A four-state model of the dipole moment μ_z of SiSe, bounded by hand

SiSe has a bond of 2.07 Å, with z pointing from Si to Se. Take the Coulomb Hamiltonian Ĥ of 8 electrons (40 more are frozen) in 7 orbitals: 11σ² 12σ² 5π⁴ of Hartree–Fock (RHF) in cc-pVTZ, and the span of their 3 most occupied MP2 natural virtuals. A is the dipole moment μ_z, Σqz over all charges q, about the centre of nuclear charge (in D).

Keep only the RHF determinant Φ and the normalized parts 5π² → 6π² of ĤΦ, 5π → 6π of AΦ and 12σ 5π → 6π 13σ of ĤΦ. In that order, rounding defines a finite model. With rows separated by semicolons, the energy above Φ's, in 0.01 Eh, is
H = [0, 15, 0, 13; 15, 72, 10, 14; 0, 10, 40, 5; 13, 14, 5, 89],
and A = −2.084 + 0.1B, with
B = [0, 0, 77, 0; 0, 72, 93, 0; 77, 93, 36, 60; 0, 0, 60, 4].
Enclose ⟨B⟩ in the lowest eigenvector ψ of H, whose eigenvalue is E₀. Bounds are rounded outwards.

The bounds on s² and 2sΔ, and the second proof's energy U, are rounded up before they are used. Widths and the percentage come from the printed numbers.

Without its first row and column, H has Gershgorin discs that start at 72 − 10 − 14 = 48, 40 − 10 − 5 = 25 and 89 − 14 − 5 = 70. By interlacing, its second eigenvalue is at least β = 25. The discs of B give −194 ≤ B ≤ 266. A trial vector with mean energy U and variance σ² is within an angle of ψ whose sine s obeys s² ≤ σ²/(σ² + (β − U)²). If B has mean b and variance Δ² in it, splitting ψ along and across it gives b − 2sΔ − s²(b + 194) ≤ ⟨B⟩ ≤ b + 2sΔ + s²(266 − b).

Φ itself has U = b = 0, σ² = 15² + 13² = 394 and Δ² = 77² = 5929. So s² ≤ 394/(394 + 25²) ≈ 0.387, 2sΔ ≤ 95.9, and ⟨B⟩ lies in [−171, 199].

First-order perturbation theory gives (1, −15/72, 0/40, −13/89), and 20 times that rounds to v = (20, −4, 0, −3). Then v·v = 425, Hv = (−99, −30, −55, −63) and Bv = (0, −288, 988, −12), so U = −1671/425 ≈ −3.9318, σ² = 17695/425 − U² ≈ 26.177, b = 1188/425 ≈ 2.795 and Δ² = 1059232/425 − b² ≈ 2484. So s² ≤ 26.177/(26.177 + 28.932²) ≈ 0.0304, 2sΔ ≤ 17.4, and ⟨B⟩ lies in [−21, 29].

Correcting each entry but the first by its residual over H_ii − U gives (20, −4 + 45.7/75.9, 55/43.9, −3 + 74.8/92.9), and 5 times that rounds to v = (100, −17, 6, −11). Then v·v = 10446, Hv = (−398, 182, 15, 113) and Bv = (462, −666, 5675, 316), so U = −44047/10446 ≈ −4.21664, σ² = 204522/10446 − U² ≈ 1.7989, b = 88096/10446 ≈ 8.433 and Δ² = 32962481/10446 − b² ≈ 3084. So s² ≤ 1.7989/(1.7989 + 29.217²) ≈ 0.00211, 2sΔ ≤ 5.11, and ⟨B⟩ lies in [2, 15].

A second proof needs no gap. If H + λB − L is positive, its mean in ψ gives λ⟨B⟩ ≥ L − E₀ ≥ L − U, with U = −4.216 from the last v. Each L is just under the lowest eigenvalue of H + λB, found numerically, at the best of 12 round λ of each sign. For λ = 0.02 and L = −4.105 that matrix is [4.105, 15, 1.54, 13; 15, 77.545, 11.86, 14; 1.54, 11.86, 44.825, 6.2; 13, 14, 6.2, 93.185]. Eliminating from the last row up, exactly but shown rounded, leaves [2.2914, 13.0469, 0.6751; 13.0469, 75.4417, 10.9285; 0.6751, 10.9285, 44.4125], then [2.2811, 12.8808; 12.8808, 72.7525], and finally 2.2811 − 12.8808²/72.7525 ≈ 0.0006. All pivots are positive, so ⟨B⟩ ≥ (−4.105 + 4.216)/0.02 = 5.55.

For λ = −0.02 and L = −4.422 that matrix is [4.422, 15, −1.54, 13; 15, 74.982, 8.14, 14; −1.54, 8.14, 43.702, 3.8; 13, 14, 3.8, 93.342]. Eliminating from the last row up, exactly but shown rounded, leaves [2.6115, 13.0502, −2.0692; 13.0502, 72.8822, 7.5701; −2.0692, 7.5701, 43.5473], then [2.5131, 13.4099; 13.4099, 71.5663], and finally 2.5131 − 13.4099²/71.5663 ≈ 0.0004. All pivots are positive, so ⟨B⟩ ≤ (−4.422 + 4.216)/(−0.02) = 10.3.

The second proof's interval is 2.7 times narrower than the first proof's best. Together they put ⟨B⟩ in [5.55, 10.3], and this model's ⟨A⟩ in [−1.529, −1.054] D. Diagonalization (uncertified) gives E₀ = −4.235, a second eigenvalue of 37.5 against β = 25, and ⟨B⟩ = 7.939, of whose size the width is 60%. With all ¹A₁ states of these orbitals, ⟨A⟩ would be −1.52; the bounds cover neither the truncation nor the rounding.